Raising a lower bound with T1 and T2 operators, a few at a time: one C–C π bond and one Si–C σ bond of silylacetylene

Silylacetylene (C₂H₄Si, SMILES C#C[SiH3], with its heavy atoms numbered from the left). Bond lengths in Å: C1–C2 1.20; C2–Si 1.85. We keep 4 electrons in 4 localized RHF/cc-pVDZ orbitals, and freeze the other 26. Filled in the mean field: 1 = σ(C2–Si), 2 = π(C1–C2). Empty: 3 = π*(C1–C2), 4 = σ*(C2–Si).

Let a_p and b_p remove an up and a down electron from orbital p, and E_pq = a_p†a_q + b_p†b_q. Then H = Σ h_pq E_pq + ½ Σ (pq|rs) (E_pq E_rs − δ_qr E_ps) is defined by these rounded integrals, with h_pq = h_qp and (pq|rs) = (qp|rs) = (rs|pq). Any others are set to zero. That can drop small repulsion integrals, apart from their mean field, which we add to h. With that and the rounding, this H is only a model of the active space. Energies are in millihartree.
h11 = −2029, h22 = −1609, h33 = −1291, h44 = −1025, h14 = −253, h23 = 219
(11|11) = 632, (11|22) = 378, (11|33) = 411, (11|44) = 467, (22|22) = 469, (22|33) = 481, (22|44) = 292, (33|33) = 522, (33|44) = 315, (44|44) = 418
(12|12) = 23, (13|13) = 37, (14|14) = 97, (23|23) = 134, (24|24) = 8, (34|34) = 15
(11|14) = 100, (11|23) = −121, (22|14) = 81, (22|23) = −4, (33|14) = 99, (33|23) = −2, (44|14) = 43, (44|23) = −88
(12|13) = −27, (12|24) = 9, (12|34) = −15, (13|24) = −13, (13|34) = 21, (14|23) = −41, (24|34) = −10

E₀ is the lowest energy of this finite-basis H for 4 electrons with total spin 0. ⟨H⟩ is linear in the moments γ_pq = ⟨E_pq⟩ and Γ(pq|rs) = ⟨E_pq E_rs⟩ − δ_qr γ_ps, the spin-free one- and two-electron reduced density matrices (RDMs). As H is real, we can take the state to be real, with γ_pq = γ_qp and Γ(pq|rs) = Γ(rs|pq) = Γ(qp|sr). Minimizing ⟨H⟩ over all values of the moments that meet a chosen set of necessary conditions is a semidefinite program, and gives a lower bound (the variational 2-RDM method, or bootstrap).

Our operators are the excitations E_pq, the triplet excitations M_pq = √6 b_p†a_q, the singlet pairs S_pq = b_q a_p + b_p a_q, the triplet pairs T_pq = √6 a_q a_p, the hole pairs S† and T†, and c_p = √2 a_p and c†. The square roots only clear fractions. Averaging a state over all directions of its spin leaves γ and Γ unchanged, so we always do so, for trial states too. Then γ and Γ determine the averages of our operators' products, through ⟨a_p†a_q⟩ = γ_pq/2, ⟨a_p†b_r†b_s a_q⟩ = [2Γ(pq|rs) + Γ(ps|rq)]/6 and ⟨a_p†a_r†a_s a_q⟩ = [Γ(pq|rs) − Γ(ps|rq)]/6, and the same with a and b exchanged.

The N-representability conditions that we impose are:
- Sum rules, two for the number of electrons and one for the total spin: Σ γ_pp = 4, Σ_r Γ(pq|rr) = 3γ_pq and Σ_r Γ(pr|rq) = 0.
- The square O†O has ⟨O†O⟩ ≥ 0 for every real combination O of the operators in a chosen basis, so that their moment matrix ⟨A†B⟩ is positive semidefinite. It has a block for each type of operator, and the constant 1 counts as type E. Complete blocks give the P (S, T), Q (S†, T†) and G (E, M) conditions.

For a cubic operator O, the three-body terms cancel in the anticommutator {O†, O} = O†O + OO†, which we take as its square. So ⟨{O†, O}⟩ ≥ 0 is one more condition on the same moments (Erdahl). Cubic operators in the basis get blocks of their own, with entries ⟨{A†, B}⟩. The blocks Ec and Ma hold the products E_pq c_r (spin 1/2) and M_pq a_r (spin 3/2), and if complete they give the T2 condition. Sc and Ta hold S_pq c_r (spin 1/2) and T_pq a_r (spin 3/2), and give T1. Not all are independent, as S_pq c_r + S_qr c_p + S_rp c_q = 0. As in the T2′ condition, block Ec can also take linear operators L′ and L″, through ⟨(O + L′)†(O + L′) + (O + L″)(O + L″)†⟩ ≥ 0.

This H is small enough to diagonalize, so we do that first. To make a trial state, we take the main kets of the exact lowest state, and optimize and round their amplitudes. This trial state, which we don't normalize, gives an upper bound. In its kets, pq creates the singlet pair a_p†b_q† + a_q†b_p†, and pp creates a_p†b_p†.
ψ = 500|11 22⟩ − 80|11 33⟩ − 32|22 44⟩ − 11|22 33⟩ − 9|12 34⟩ + 6|14 23⟩ + 6|33 44⟩ − 3|14 22⟩ − 2|11 44⟩ + |14 33⟩
Its energy is U ≈ −4741.205, and its correlation energy, counted from its first ket, is 32. The orbitals hold 1.99, 1.95, 0.05 and 0.01 electrons. By the gap we mean U minus the lower bound, and by a gain or loss a rise or fall of the lower bound. We also use E₀ to judge our progress and decide when to stop.

We start with every linear and quadratic operator in the basis. The bound is then −4742.620.

At each step we look for single operators or small groups that would rule out the current minimizer, and shortlist them, mainly by cheap estimates that use ψ. We try each candidate by solving again, and keep the one that raises the bound most per operator. Those that we show or work through are picked afterwards: the winner, and a sample that favours large gains and violations. Choices are made before rounding, and ties or very near ties are broken arbitrarily. Gains, losses and computed bounds follow from the rounded gaps, so a very small gain or loss shows as zero. Moments, matrix entries, weights and other diagnostics are each rounded from unrounded values, so they can disagree in the last digits, or show as zero when small. Numbers are computed in floating point unless they are called proved. Proved bounds are rounded outwards, and the windows between them come from the printed numbers, as do percentages. By the minimizer we mean the optimal moments, taken near their analytic centre if they aren't unique.

The dual solution is a certificate: it writes ⟨H⟩ as the bound plus nonnegative terms, such as weighted squares. A term's slack is its value in ψ, so the slacks add up to the gap and show where the bound, or ψ, falls short. In a tight certificate, an operator's square can therefore have a large weight only if the operator nearly annihilates ψ. A certificate's split into squares isn't unique, so squares that we quote in different places can come from different splits. In tables, O combines the new operators, and perhaps some already in the basis, so that its square has a negative average at the minimizer.

Step 1. The gap is 1.415. We try 22 candidates, and show 6.
Terms with most slack, taking at most one from each block: the square of E12 − 0.43 E43 + 0.26 E34 + 0.23 E13 + … with weight 101 has 0.43; the square of M33 − 0.83 M11 − 0.47 M23 − 0.19 M14 + … with weight 26 has 0.23.
add | O | ⟨{O†, O}⟩ | in ψ | gain
E13c2 | E13c2 | −0.0017 | 0.0021 | 0.138
E13c2, E31c2 | E13c2 + 0.03 E31c2 | −0.0048 | 0.00044 | 0.445
M11a4, M21a3 | M11a4 + 0.1 M21a3 | −0.0034 | 0.00081 | 0.324
S13c2 | S13c2 | −0.0022 | 0.00014 | 0.230
S14c2, S22c3, S44c3 | S22c3 + 0.7 S14c2 − 0.04 S44c3 | −0.015 | 0.0073 | 0.285
S22c1, S23c4, S44c1 | S44c1 + 0.7 S23c4 − 0.04 S22c1 | −0.015 | 0.0071 | 0.327
We keep S13c2, which takes three electrons from σ(C2–Si), π(C1–C2) and π*(C1–C2).

Step 2. The gap is 1.185. We try 23 candidates, and show 7.
The minimizer has Γ(22|33) = 0.0019 (0.0045 in ψ). For A = E12c3, B = E43c3 and C = E21c3,
⟨{A†, A}⟩ = 2γ11 − Γ(11|33) + 2Γ(12|21) + Γ(22|33) = 0.0041
⟨{A†, B}⟩ = Γ(12|34) = 0.0223, ⟨{B†, B}⟩ = γ44 + Γ(33|33) − Γ(33|44) = 0.058
⟨{A†, C}⟩ = 2Γ(12|12) = 0.012, ⟨{B†, C}⟩ = Γ(12|43) = 0.001, ⟨{C†, C}⟩ = 2γ22 + Γ(11|33) + 2Γ(12|21) − Γ(22|33) = 0.12
So O = A − 0.4B − 0.1C has ⟨{O†, O}⟩ = −0.0056, against 0.0021 in ψ.
Adding E12c3, E21c3 and E43c3 gains 0.314, though none of them helps alone.
Other candidates:
add | O | ⟨{O†, O}⟩ | in ψ | gain
M31a4, M41a3, M42a4 | M42a4 + 0.7 M31a4 − 0.3 M41a3 | −0.012 | 0.0029 | 0.309
S11c4 | S13c2 − 0.9 S11c4 | −0.0030 | 0.0044 | 0.051
S11c4, S22c4 | S11c4 − 0.1 S22c4 | −0.0022 | 0.00033 | 0.229
S11c4, S33c4 | S11c4 + 0.03 S33c4 | −0.0058 | 0.00060 | 0.427
S14c2, S22c3, S44c3 | S22c3 + 0.7 S14c2 − 0.04 S44c3 | −0.014 | 0.0073 | 0.277
S22c3 | S22c3 | −0.00041 | 0.0039 | 0.001
We keep S11c4 and S33c4. To see why S11c4 and S33c4 go together, note that (S11c4)†|22 33⟩ = (S33c4)†|11 22⟩. These kets have amplitudes −11 and 500 in ψ, so they cancel in the adjoint of S11c4 + 0.022 S33c4. Its square averages to 0.00011 in ψ, against 0.0039 for S11c4 alone. The new certificate has S33c4 in the square of S11c4 − 0.53 S13c2 + 0.03 S33c4, with weight 77, and its cross terms with S33c4 supply 16 of the coefficient 37 of Γ(13|13) in ⟨H⟩.

Step 3. The gap is 0.758. We try 22 candidates, and show 9.
(a) The minimizer has γ33 = 0.0547 (0.0534 in ψ). For A = S12c3 and B = S22c4,
⟨{A†, A}⟩ = 4 − 2γ11 − 2γ22 − 2γ33 + 2Γ(11|22) + Γ(11|33) + 2Γ(12|21) + Γ(22|33) = 0.0038
⟨{A†, B}⟩ = 2Γ(12|34) = 0.044, ⟨{B†, B}⟩ = 8 − 8γ22 − 4γ44 + 4Γ(22|22) + 4Γ(22|44) = 0.23
So O = A − 0.2B has ⟨{O†, O}⟩ = −0.0046, against 0.0015 in ψ.
Adding S12c3 and S22c4 gains 0.396, and separately they gain 0.053 and 0.038.
(b) The minimizer has Γ(33|33) = 0.0531 (0.0508 in ψ) and Γ(33|44) = 0.008 (0.003 in ψ). For A = M31a3, B = M32a4 and C = M23a4,
⟨{A†, A}⟩ = 3γ33 − Γ(11|33) − 2Γ(13|31) − 3Γ(33|33) = 0.0061
⟨{A†, B}⟩ = Γ(12|34) − Γ(14|32) = 0.0408, ⟨{B†, B}⟩ = 3γ33 − 2Γ(22|33) + Γ(22|44) − Γ(23|32) − Γ(24|42) − 2Γ(33|44) − Γ(34|43) = 0.171
⟨{A†, C}⟩ = Γ(13|24) + 2Γ(14|23) = 0.178, ⟨{B†, C}⟩ = −3Γ(23|23) = 0.95, ⟨{C†, C}⟩ = 3γ22 − 2Γ(22|33) − 2Γ(22|44) − Γ(23|32) − Γ(24|42) + Γ(33|44) − Γ(34|43) = 5.81
So O = A − 0.6B + 0.06C has ⟨{O†, O}⟩ = −0.0074, against 0.00063 in ψ.
Adding M23a4, M31a3 and M32a4 gains 0.274, though none of them helps alone.
(c) The minimizer has γ33 = 0.0547 (0.0534 in ψ) and Γ(11|33) = 0.1006 (0.1018 in ψ). For A = S13c2, B = S23c1 and C = S33c4,
⟨{A†, A}⟩ = 4 − 2γ11 − 2γ22 − 2γ33 + Γ(11|22) + 2Γ(11|33) + 2Γ(13|31) + Γ(22|33) = 0.0001
⟨{A†, B}⟩ = −2 + γ11 + γ22 + γ33 − Γ(11|33) + Γ(12|21) − Γ(13|31) − Γ(22|33) − Γ(23|32) = −0.0008, ⟨{B†, B}⟩ = 4 − 2γ11 − 2γ22 − 2γ33 + Γ(11|22) + Γ(11|33) + 2Γ(22|33) + 2Γ(23|32) = 0.0054
⟨{A†, C}⟩ = 2Γ(13|24) = 0.026, ⟨{B†, C}⟩ = 2Γ(14|23) = 0.16, ⟨{C†, C}⟩ = 8 − 8γ33 − 4γ44 + 4Γ(33|33) + 4Γ(33|44) = 7.76
So O = A + 0.5B − 0.01C has ⟨{O†, O}⟩ = −0.00069, against 0.0015 in ψ.
Adding S23c1 gains 0.053.
Gains from other candidates: M32a3 and M41a3 → 0.091; M41a3 and M42a4 → 0.091; S12c3 → 0.053; S22c4 and S23c1 → 0.396; S33c1 and S34c2 → 0.148; S34c2 → 0.014.
We keep S12c3 and S22c4. Note that (S22c4)†|11 33⟩ = (S33c4)†|11 22⟩. These kets have amplitudes −80 and 500 in ψ, so they cancel in the adjoint of S22c4 + 0.16 S33c4. Its square averages to 0.030 in ψ, against 0.23 for S22c4 alone. The new certificate has S22c4 in the square of S12c3 − 0.43 S13c2 − 0.42 S22c4 − 0.04 S33c4 + …, with weight 71, and its cross terms with S22c4 supply −51 of the coefficient −82 of Γ(14|32) in ⟨H⟩.

Step 4. The gap is 0.362. We try 23 candidates, and show 10.
(a) The minimizer has Γ(14|33) = −0.0032 (−0.0011 in ψ; coefficient 198 in ⟨H⟩) and γ33 = 0.0549 (0.0534 in ψ). For A = S13c2, B = S34c2, C = S23c4 and D = S33c1,
⟨{A†, A}⟩ = 4 − 2γ11 − 2γ22 − 2γ33 + Γ(11|22) + 2Γ(11|33) + 2Γ(13|31) + Γ(22|33) = 0.0001
⟨{A†, B}⟩ = −2γ14 + 2Γ(13|34) + Γ(14|22) + 2Γ(14|33) = −0.0028, ⟨{B†, B}⟩ = 4 − 2γ22 − 2γ33 − 2γ44 + Γ(22|33) + Γ(22|44) + 2Γ(33|44) + 2Γ(34|43) = 0.0092
⟨{A†, C}⟩ = γ14 + Γ(12|24) − Γ(13|34) − Γ(14|33) = 0.0019, ⟨{B†, C}⟩ = −2 + γ22 + γ33 + γ44 − Γ(22|33) − Γ(23|32) + Γ(24|42) − Γ(33|44) − Γ(34|43) = −0.0078, ⟨{C†, C}⟩ = 4 − 2γ22 − 2γ33 − 2γ44 + 2Γ(22|33) + Γ(22|44) + 2Γ(23|32) + Γ(33|44) = 0.008
⟨{A†, D}⟩ = 2γ23 + 2Γ(12|31) − 2Γ(23|33) = 0.0005, ⟨{B†, D}⟩ = 2Γ(12|34) = 0.043, ⟨{C†, D}⟩ = 2Γ(14|32) = −0.039, ⟨{D†, D}⟩ = 8 − 4γ11 − 8γ33 + 4Γ(11|33) + 4Γ(33|33) = 0.233
So O = A + 0.7B − 0.4C − 0.2D has ⟨{O†, O}⟩ = −0.0043, against 0.0016 in ψ.
Adding S23c4, S33c1 and S34c2 gains 0.154, and separately they gain 0.035, 0.014 and 0.036.
(b) The minimizer has Γ(33|33) = 0.0521 (0.0508 in ψ) and γ14 = −0.0125 (−0.0114 in ψ; coefficient −506 in ⟨H⟩). For A = M33a4, B = M11a4 and C = M41a4,
⟨{A†, A}⟩ = 3γ33 − 3Γ(33|33) − Γ(33|44) − 2Γ(34|43) = 0.0020
⟨{A†, B}⟩ = −Γ(11|33) − 2Γ(13|31) = 0.0028, ⟨{B†, B}⟩ = 3γ11 − 3Γ(11|11) − Γ(11|44) − 2Γ(14|41) = 0.0038
⟨{A†, C}⟩ = −2Γ(13|34) − Γ(14|33) = 0.0024, ⟨{B†, C}⟩ = 3γ14 − 3Γ(11|14) − 3Γ(14|44) = −0.0013, ⟨{C†, C}⟩ = 3γ44 − Γ(11|44) − 2Γ(14|41) − 3Γ(44|44) = 0.0044
So O = A − 0.7B − 0.6C has ⟨{O†, O}⟩ = −0.0024, against 0.0014 in ψ.
Adding M11a4, M33a4 and M41a4 gains 0.043, though none of them helps alone.
Gains from other candidates: M13a4, M21a4 and M31a4 → 0.067; S11c3, S22c3 and S33c2 → 0.065; S22c1, S33c1 and S34c2 → 0.152; S23c4 and S33c1 → 0.090; S24c3 → 0.046; S33c1 and S34c2 → 0.080; S34c2 → 0.036; S44c1 → 0.042.
We keep S23c4, S33c1 and S34c2. The new certificate has S33c1 in the square of S13c2 − 0.34 S12c3 + 0.26 S11c4 + 0.22 S34c2 − 0.08 S33c1 + …, with weight 103, and its cross terms with S33c1 supply −6.8 of the coefficient −30 of Γ(12|34) in ⟨H⟩.

Step 5. The gap is 0.208. We try 17 candidates, and show 8.
Terms with most slack: the square of E14 − 0.28 E23 − 0.16 E22 + 0.27 + … with weight 347 has 0.07; the square of M23 − 0.65 M14 + 0.22 M11 − 0.17 M32 + … with weight 45 has 0.032; the square of S33 − 0.36 S44 + 0.24 S23 + 0.16 S22 + … with weight 34 has 0.026.
(a) The minimizer has γ33 = 0.0546 (0.0534 in ψ) and Γ(14|33) = −0.0030 (−0.0011 in ψ; coefficient 198 in ⟨H⟩). For A = S13c2, B = S23c4, C = S33c1 and D = S22c1,
⟨{A†, A}⟩ = 4 − 2γ11 − 2γ22 − 2γ33 + Γ(11|22) + 2Γ(11|33) + 2Γ(13|31) + Γ(22|33) = 0.00027
⟨{A†, B}⟩ = γ14 + Γ(12|24) − Γ(13|34) − Γ(14|33) = 0.00052, ⟨{B†, B}⟩ = 4 − 2γ22 − 2γ33 − 2γ44 + 2Γ(22|33) + Γ(22|44) + 2Γ(23|32) + Γ(33|44) = 0.00749
⟨{A†, C}⟩ = 2γ23 + 2Γ(12|31) − 2Γ(23|33) = 0.00010, ⟨{B†, C}⟩ = 2Γ(14|32) = −0.0379, ⟨{C†, C}⟩ = 8 − 4γ11 − 8γ33 + 4Γ(11|33) + 4Γ(33|33) = 0.2355
⟨{A†, D}⟩ = 2γ23 − 2Γ(11|23) − 2Γ(12|31) − 2Γ(22|23) = 0.0049, ⟨{B†, D}⟩ = 2Γ(14|23) = 0.170, ⟨{C†, D}⟩ = 4Γ(23|23) = −1.256, ⟨{D†, D}⟩ = 8 − 4γ11 − 8γ22 + 4Γ(11|22) + 4Γ(22|22) = 7.74
So O = A − 0.9B − 0.3C − 0.03D has ⟨{O†, O}⟩ = −0.00069, against 0.000070 in ψ.
Adding S22c1 gains 0.033.
(b) The minimizer has γ44 = 0.0115 (0.0110 in ψ) and γ33 = 0.0546 (0.0534 in ψ). For A = S34c2, B = S44c1 and C = S33c1,
⟨{A†, A}⟩ = 4 − 2γ22 − 2γ33 − 2γ44 + Γ(22|33) + Γ(22|44) + 2Γ(33|44) + 2Γ(34|43) = 0.00943
⟨{A†, B}⟩ = 2Γ(12|43) = 0.00504, ⟨{B†, B}⟩ = 8 − 4γ11 − 8γ44 + 4Γ(11|44) + 4Γ(44|44) = 0.00342
⟨{A†, C}⟩ = 2Γ(12|34) = 0.0432, ⟨{B†, C}⟩ = 4Γ(34|34) = 0.0164, ⟨{C†, C}⟩ = 8 − 4γ11 − 8γ33 + 4Γ(11|33) + 4Γ(33|33) = 0.236
So O = A − 0.8B − 0.13C has ⟨{O†, O}⟩ = −0.00028, against 0.000034 in ψ.
Adding S44c1 gains 0.022.
Gains from other candidates: M12a4 and M21a4 → 0.004; M22a3, M32a3 and M42a4 → 0.023; M23a4, M32a4 and M42a3 → 0.000; S11c2, S22c3 and S33c2 → 0.026; S11c3 and S22c3 → 0.004; S11c3, S22c3 and S33c2 → 0.028.
We keep S22c1, which takes three electrons from σ(C2–Si) and π(C1–C2). The new certificate has S22c1 in the square of S13c2 − 0.48 S23c4 + 0.26 S11c4 − 0.016 S22c1 + …, with weight 121, and its cross terms with S22c1 supply 4.0 of the coefficient 18 of Γ(12|42) in ⟨H⟩.

Step 6. The gap is 0.175. We try 15 candidates, and show 7.
(a) The minimizer has γ33 = 0.0544 (0.0534 in ψ). For A = S22c3 and B = S11c3,
⟨{A†, A}⟩ = 8 − 8γ22 − 4γ33 + 4Γ(22|22) + 4Γ(22|33) = 0.0030
⟨{A†, B}⟩ = 4Γ(12|12) = 0.0296, ⟨{B†, B}⟩ = 8 − 8γ11 − 4γ33 + 4Γ(11|11) + 4Γ(11|33) = 0.235
So O = A − 0.13B has ⟨{O†, O}⟩ = −0.00072, against 0.00016 in ψ.
Adding S11c3 and S22c3 gains 0.012, though neither helps alone.
(b) The minimizer has Γ(22|23) = −0.0022 (−0.0005 in ψ; coefficient −8 in ⟨H⟩) and Γ(33|33) = 0.0516 (0.0508 in ψ). For A = M32a3, B = M42a4 and C = M22a3,
⟨{A†, A}⟩ = 3γ33 − Γ(22|33) − 2Γ(23|32) − 3Γ(33|33) = 0.00377
⟨{A†, B}⟩ = −Γ(33|44) − 2Γ(34|43) = −0.00637, ⟨{B†, B}⟩ = 3γ44 − Γ(22|44) − 2Γ(24|42) − 3Γ(44|44) = 0.0109
⟨{A†, C}⟩ = 3γ23 − 3Γ(22|23) − 3Γ(23|33) = 0.00145, ⟨{B†, C}⟩ = −Γ(23|44) − 2Γ(24|43) = −0.0004, ⟨{C†, C}⟩ = 3γ22 − 3Γ(22|22) − Γ(22|33) − 2Γ(23|32) = 0.0044
So O = A + 0.6B − 0.3C has ⟨{O†, O}⟩ = −0.00028, against 0.00012 in ψ.
Adding M22a3, M32a3 and M42a4 gains 0.012, though none of them helps alone.
(c) The minimizer has γ33 = 0.0544 (0.0534 in ψ) and Γ(22|23) = −0.0022 (−0.0005 in ψ; coefficient −8 in ⟨H⟩). For A = S33c2, B = S22c3 and C = S11c2,
⟨{A†, A}⟩ = 8 − 4γ22 − 8γ33 + 4Γ(22|33) + 4Γ(33|33) = 0.0039
⟨{A†, B}⟩ = 4γ23 − 4Γ(22|23) − 4Γ(23|33) = 0.0019, ⟨{B†, B}⟩ = 8 − 8γ22 − 4γ33 + 4Γ(22|22) + 4Γ(22|33) = 0.0030
⟨{A†, C}⟩ = 4Γ(13|13) = −0.170, ⟨{B†, C}⟩ = −4Γ(12|13) = 0.000, ⟨{C†, C}⟩ = 8 − 8γ11 − 4γ22 + 4Γ(11|11) + 4Γ(11|22) = 7.74
So O = A − 0.5B + 0.02C has ⟨{O†, O}⟩ = −0.0010, against 0.0011 in ψ.
Adding S11c2, S22c3 and S33c2 gains 0.013, though none of them helps alone.
Gains from other candidates: M23a4, M32a4 and M42a3 → 0.005; M32a3, M41a3 and M43a4 → 0.000; S11c3, S22c3 and S33c2 → 0.023; S44c1 → 0.030.
We keep S44c1, which takes three electrons from σ(C2–Si) and σ*(C2–Si). Since S44c1 takes an electron from the nearly empty σ*(C2–Si), and its adjoint puts an electron into the nearly full σ(C2–Si), both nearly annihilate ψ, and its square averages to only 0.0039 there. The new certificate has S44c1 in the square of S44c1 − 0.55 S34c2 − 0.33 S11c4 − 0.17 S33c1 + …, with weight 52, and its cross terms with S44c1 supply 135 of the coefficient 200 of Γ(11|14) in ⟨H⟩.

Step 7. The gap is 0.145. We try 10 candidates, and show 6.
Slack in each block or other part of the certificate, leaving out any that rounds to zero: E 0.072, M 0.009, S 0.008, S† 0.044, Sc 0.012.
Terms with most slack: the square of E14 − 0.3 E23 − 0.09 E32 + 0.08 + … with weight 343 has 0.049; the square of S12† − 0.09 S13† − 0.05 S34† + … with weight 114 has 0.029.
(a) The minimizer has Γ(22|23) = −0.0022 (−0.0005 in ψ; coefficient −8 in ⟨H⟩) and γ33 = 0.0543 (0.0534 in ψ). For A = S22c3, B = S33c2 and C = S11c3,
⟨{A†, A}⟩ = 8 − 8γ22 − 4γ33 + 4Γ(22|22) + 4Γ(22|33) = 0.00366
⟨{A†, B}⟩ = 4γ23 − 4Γ(22|23) − 4Γ(23|33) = 0.00133, ⟨{B†, B}⟩ = 8 − 4γ22 − 8γ33 + 4Γ(22|33) + 4Γ(33|33) = 0.0039
⟨{A†, C}⟩ = 4Γ(12|12) = 0.0295, ⟨{B†, C}⟩ = −4Γ(12|13) = 0.0005, ⟨{C†, C}⟩ = 8 − 8γ11 − 4γ33 + 4Γ(11|11) + 4Γ(11|33) = 0.235
So O = A − 0.3B − 0.12C has ⟨{O†, O}⟩ = −0.00045, against 0.00051 in ψ.
Adding S11c3, S22c3 and S33c2 gains 0.004, though none of them helps alone.
(b) The minimizer has Γ(24|43) = 0.0005 (−0.0003 in ψ; coefficient −20 in ⟨H⟩) and Γ(44|44) = 0.0086 (0.0082 in ψ). For A = M42a4, B = M43a4, C = M41a3 and D = M13a4,
⟨{A†, A}⟩ = 3γ44 − Γ(22|44) − 2Γ(24|42) − 3Γ(44|44) = 0.01082
⟨{A†, B}⟩ = −Γ(23|44) − 2Γ(24|43) = 0.00012, ⟨{B†, B}⟩ = 3γ44 − Γ(33|44) − 2Γ(34|43) − 3Γ(44|44) = 0.0022
⟨{A†, C}⟩ = Γ(12|34) − Γ(14|32) = 0.0398, ⟨{B†, C}⟩ = Γ(13|34) − Γ(14|33) + 3Γ(14|44) = 0.0065, ⟨{C†, C}⟩ = 3γ44 + Γ(11|33) − 2Γ(11|44) − Γ(13|31) − Γ(14|41) − 2Γ(33|44) − Γ(34|43) = 0.176
⟨{A†, D}⟩ = −Γ(13|24) − 2Γ(14|23) = −0.178, ⟨{B†, D}⟩ = 3γ14 − Γ(13|34) − 2Γ(14|33) − 3Γ(14|44) = −0.035, ⟨{C†, D}⟩ = 3Γ(14|14) = −0.39, ⟨{D†, D}⟩ = 3γ11 − 2Γ(11|33) − 2Γ(11|44) − Γ(13|31) − Γ(14|41) + Γ(33|44) − Γ(34|43) = 5.80
So O = A + 0.6B − 0.2C + 0.02D has ⟨{O†, O}⟩ = −0.0012, against 0.00018 in ψ.
Adding M13a4, M41a3, M42a4 and M43a4 gains 0.021.
Gains from other candidates: M22a3, M32a3 and M42a4 → 0.004; S11c2, S11c3, S22c3 and S33c2 → 0.019; S11c2, S22c3 and S33c2 → 0.002; S11c3 and S22c3 → 0.000.
We keep M13a4, M41a3, M42a4 and M43a4.

Step 8. The gap is 0.124. We try 18 candidates, and show 9.
(a) The minimizer has Γ(12|31) = 0.0019 (0.0006 in ψ; coefficient −54 in ⟨H⟩). For A = M11a2, B = M43a4, C = M11a3 and D = M42a4,
⟨{A†, A}⟩ = 3γ11 − 3Γ(11|11) − Γ(11|22) − 2Γ(12|21) = 0.00210
⟨{A†, B}⟩ = 0, ⟨{B†, B}⟩ = 3γ44 − Γ(33|44) − 2Γ(34|43) − 3Γ(44|44) = 0.00212
⟨{A†, C}⟩ = −Γ(11|23) − 2Γ(12|31) = −0.00145, ⟨{B†, C}⟩ = Γ(11|44) + 2Γ(14|41) = 0.00469, ⟨{C†, C}⟩ = 3γ11 − 3Γ(11|11) − Γ(11|33) − 2Γ(13|31) = 0.0111
⟨{A†, D}⟩ = Γ(11|44) + 2Γ(14|41) = 0.00469, ⟨{B†, D}⟩ = −Γ(23|44) − 2Γ(24|43) = 0.00103, ⟨{C†, D}⟩ = 0, ⟨{D†, D}⟩ = 3γ44 − Γ(22|44) − 2Γ(24|42) − 3Γ(44|44) = 0.0111
So O = A − 0.7B + 0.4C − 0.3D has ⟨{O†, O}⟩ = −0.00025, against 0.000072 in ψ.
Adding M11a2 and M11a3 gains 0.012, and separately they gain 0.001 and 0.000.
(b) The minimizer has Γ(22|23) = −0.0023 (−0.0005 in ψ; coefficient −8 in ⟨H⟩) and Γ(13|31) = −0.0530 (−0.0521 in ψ; coefficient 37 in ⟨H⟩). For A = M11a2, B = M32a3 and C = M22a3,
⟨{A†, A}⟩ = 3γ11 − 3Γ(11|11) − Γ(11|22) − 2Γ(12|21) = 0.00210
⟨{A†, B}⟩ = Γ(11|33) + 2Γ(13|31) = −0.00259, ⟨{B†, B}⟩ = 3γ33 − Γ(22|33) − 2Γ(23|32) − 3Γ(33|33) = 0.0038
⟨{A†, C}⟩ = Γ(11|23) + 2Γ(12|31) = 0.00145, ⟨{B†, C}⟩ = 3γ23 − 3Γ(22|23) − 3Γ(23|33) = 0.0004, ⟨{C†, C}⟩ = 3γ22 − 3Γ(22|22) − Γ(22|33) − 2Γ(23|32) = 0.0038
So O = A + 0.7B − 0.4C has ⟨{O†, O}⟩ = −0.00044, against 0.00017 in ψ.
Adding M11a2, M22a3 and M32a3 gains 0.012, and separately they gain 0.001, 0.000 and 0.001.
Gains from other candidates: M11a2 → 0.001; M11a2, M21a4 and M41a2 → 0.005; M11a2 and M22a3 → 0.012; M21a4 → 0.002; M31a4 → 0.002; S11c3, S12c4 and S13c4 → 0.004; S12c4, S13c4 and S14c3 → 0.003.
We keep M11a2 and M11a3.

Step 9. The gap is 0.112. We try 8 candidates, and show 2.
add | O | ⟨{O†, O}⟩ | in ψ | gain
M12a4, M31a4, M41a2 | M11a3 − 0.8 M31a4 − 0.19 M12a4 − 0.05 M41a3 + 0.02 M13a4 + 0.02 M41a2 | −0.00022 | 0.000084 | 0.008
M31a4 | M31a4 − 0.7 M11a2 − 0.4 M43a4 + 0.09 M41a3 − 0.027 M13a4 | −0.00011 | 0.000083 | 0.003
We keep M31a4, which takes two electrons from σ(C2–Si) and σ*(C2–Si) and puts one into π*(C1–C2). Note that (M31a4)†|22 33⟩ = −(M13a4)†|11 22⟩. These kets have amplitudes −11 and 500 in ψ, so they cancel in the adjoint of M31a4 − 0.022 M13a4. Its square averages to 0.000081 in ψ, against 0.0029 for M31a4 alone. The new certificate has M31a4 in the square of M31a4 − 0.7 M11a2 − 0.38 M42a4 − 0.03 M13a4 + …, with weight 76, and its cross terms with M31a4 supply 15 of the coefficient 37 of Γ(13|13) in ⟨H⟩.

With 17 operators added, the bound is −4741.314 and the gap is 0.109. We stop here, because little is left to gain in this way.

Gains from completing one block: Ec → 0.083; Ma → 0.006; Sc → 0.006; Ta → 0.000.
Completing every cubic block would leave a gap of 0.026.

The sum-of-squares certificate for the conditions that we chose, rounded to rational numbers and verified in exact arithmetic, proves E₀ ≥ −4741.315. These are some of its main squares:
weight | operator | slack
202 | E14 − 0.43 E23 − 0.11 E32 − 0.14 + … | 0.036
129 | S22† + 0.16 S33† − 0.1 S23† + 0.1 S14† + … | 0.011
103 | S23c4 + 0.63 S44c1 + 0.15 S33c1 + 0.08 S22c4 + … | 0.017
76 | M31a4 − 0.7 M11a2 − 0.38 M42a4 − 0.27 M11a3 + … | 0.007
60 | M43a4 − 0.74 M11a2 + 0.68 M42a4 − 0.42 M11a3 + … | 0.001
39 | S12c3 − 0.86 S13c2 − 0.41 S22c4 − 0.35 S34c2 + … | 0.001
Since S12c3 takes an electron from the nearly empty π*(C1–C2), and its adjoint puts an electron into the nearly full σ(C2–Si), both nearly annihilate ψ, and its square averages to only 0.0089 there.

With the trial state, we have proved −4741.315 ≤ E₀ ≤ −4741.205, a window of 0.110, or 0.34% of ψ's correlation energy. Our earlier diagonalization gave E₀ ≈ −4741.231, so the lower bound is off by 0.084 and the upper by 0.026.